Delsarte–Yudin bounds for 16 particles on the sphere S³ with the attractive–repulsive power law r⁴ − 2r³

N = 16 classical particles lie on the unit sphere in ℝ⁴, and r is the chord between two. The energy E sums r⁴ − 2r³ over all 120 pairs, and E₀ is its minimum. Particles may coincide.

Bounds, including those on the energy's second difference in N, are rounded outwards (lower ones down, upper ones up). Gaps and the slack on the trial come from the printed bounds, and shares of the slack are rounded so that they add up.

Write r⁴ − 2r³ as f(t), with t = x·y = 1 − r²/2. The zonal polynomials of S³ are P₁ = t, P₂ = (4t² − 1)/3, P₃ = 2t³ − t, P₄ = (16t⁴ − 12t² + 1)/5, P₅ = (16t⁵ − 16t³ + 3t)/3, … By the addition theorem, each structure factor S_k = 1 + (1/8) Σ_pairs P_k(t) is a sum of squares. For h = Σ c_k P_k,
E = 128 c₀ − 8 h(1) + Σ_pairs (f − h) + 8 Σ_(k≥1) c_k S_k,
so E₀ ≥ 128 c₀ − 8 h(1) if h ≤ f and c₁, c₂, … ≥ 0. Numerically f = −1.21 + 0.278 P₁ + 1.31 P₂ − 0.232 P₃ − 0.0724 P₄ − 0.0306 P₅ − 0.0154 P₆ + … The negative P₃ term rules out h = f.

Linear programs find h, and interval arithmetic proves h ≤ f. The dual optimum (uncertified) gives a particle w partners at each contact point t, and its first negative S_k shows the least degree worth trying next.
degree | t (w) with w ≥ 0.01 | f(t) | lower bound | next S_k ≤ −0.002 (k ≤ 20) | seconds
1 | −0.067 (15) | −1.681 | −201.7 | S₂ = −3.9 | 0.05
2 | −0.25 (12.8), 1 (2.2) | −1.656, 0 | −169.544 | – | 0.06

The best of 300 descents puts the particles on 5 sites, to within r = 0.02: 1 site holding 4 and 4 sites holding 3. Pairs of sites lie at t = −0.268 (×6), −0.221 (×4). Its S_k start 0.11, 0.038, 6.0, 4.1, 1.1, 3.6. Its verified energy gives −169.544 ≤ E₀ ≤ −168.968. Random positions average −145.03, so the correlation energy (the amount that the upper bound saves) is 23.94. Relative to the correlation energy, the gap is 137% at degree 1 and 2.4% at 2.

A short certificate is exactly
h = −1.32457 + 0.2219 P₁ + 1.1026 P₂,
with h ≤ f proved on 22 subintervals. It has h(1) = −0.00007 against f(1) = 0, so E₀ ≥ −169.545. Its slack on the trial is 0.577. From unrounded values, the S_k supply 93.3% of that, including S₁ (35.1%) and S₂ (58.2%). The table shares out the rest, assigning the trial's pairs to the nearest local minimum of f − h.
t | P₁, P₂ | f | h | pairs | share of slack
−0.25 | −0.25, −0.25 | −1.65569 | −1.65570 | 102 | 6.5%
1 | 1, 1 | 0 | −0.00007 | 18 | 0.2%

The same h gives E₀ ≥ −0.662285N² + 0.000035N for every N.
N | lower | trial's sites × occupancy | upper
14 | −129.808 | 4×3 + 1×2 | −129.274
15 | −149.01360 | 5×3 | −149.01247
16 | −169.545 | 1×4 + 4×3 | −168.968
17 | −191.400 | 2×4 + 3×3 | −190.552
18 | −214.580 | 3×4 + 2×3 | −213.751
With the best bounds for 16, this puts E₀(17) − 2E₀(16) + E₀(15) between −2.5 and −0.4.

Must particles come close? If all pairs have r ≥ r₀, h ≤ f is only needed there, and degree 20 gives E ≥ −169.478 for r₀ = 0.05, E ≥ −169.297 for r₀ = 0.1 and E ≥ −168.649 for r₀ = 0.2. The last exceeds the upper bound, so every ground state has a pair with r < 0.2.